Ground state of 18 particles with the Coulomb repulsion 1/r on a ring torus

18 identical classical particles lie on the torus (ρ − 3)² + z² = 1 (ρ is the distance from the z axis). Each of the 153 pairs adds v = 1/r, with r the straight-line distance. Enclose the lowest energy E₀ over all configurations.

Bounds are rounded outwards (lower ones down, upper ones up). Gaps come from the printed bounds.

The tangent in r² at r = 5.82 gives v ≥ 0.25773 − 0.0025364r² (rounded outwards). All points lie in a ball of squared radius 16, so Σ_pairs r² ≤ 5184, and E₀ ≥ 26.2. A regular 18-gon at ρ = 4 has the distances 1.389, 2.736, 4, 5.142, 6.128, 6.928, 7.518, 7.878, 8. Unrounded, they give v = 0.7198, 0.3655, 0.2500, 0.1945, 0.1632, 0.1443, 0.1330, 0.1269, 0.1250, so E₀ ≤ 38.88.

The best of 600 numerical descents (point group D9d), with its particles grouped by place on the meridian, and with distances and energies from the unrounded positions:
particles | ρ | z | azimuths φ (°) | nearest r | Σv within
9 | 3.698 | 0.716 | 0 40 80 120 160 200 240 280 320 | 1.923 | 8.091180
9 | 3.698 | −0.716 | 20 60 100 140 180 220 260 300 340 | 1.923 | 8.091180
Pairs between rows add 20.708644. The total, verified and rounded up, gives E₀ ≤ 36.8911.

Let K(x, x′) = Σ_m K_m(s, s′) cos m(φ − φ′), s being the place on the meridian. If each K_m is a positive semidefinite form in a few functions of s, then Σ_ij K, with i = j included, is a sum of squares. Subtracting it and sharing the one-body terms among the pairs gives E₀ ≥ 153 min [v − 2K(x, x′) + W(x) + W(x′)] with W = −K(x, x)/17. With functions adapted to the trial configuration above, a semidefinite program picks K at sampled positions, and the minimum is then bounded rigorously on small cells that cover all positions. Its dual, the relaxed optimum, is a pair distribution that no configuration need have. The table gives its (uncertified) particle count and mean z in zones cut midway between the rows above, omitting zones with under 0.01 and merging neighbours whose means nearly coincide. Gaps are relative to 18a|v′(a)| = 9.38, with a = 1.92 the median nearest distance.
functions for m = 0, 1, … | relaxed optimum | lower bound | gap | seconds
4 2 1 1 | 18 at 0.01 | 32.71 | 45% | 5.7
4 3 2 2 1 1 | 7.97 at 0.42, 10.03 at −0.34 | 35.57 | 14% | 5.2
6 5 4 3 3 2 1 1 | 8.93 at 0.66, 9.07 at −0.65 | 36.669 | 2.4% | 5.8
8 7 6 5 5 4 3 3 2 2 1 1 | 9 at 0.72, 9 at −0.72 | 36.8857 | 0.058% | 8.8

A harmonic costs nothing on a thin ring where its own sum vanishes. On the trial's first row of 9, the unrounded angles give Σ_ij cos m(φ − φ′) = 0, 0, 0, 0, 0, 0, 0, 0, 81, 0, 0 for m = 1 to 11. Most of the best kernel's gap of 0.0054 is lost in passing from sampled positions to whole cells.

In all, 36.8857 ≤ E₀ ≤ 36.8911, a gap of 0.058% against the tangent's 114%.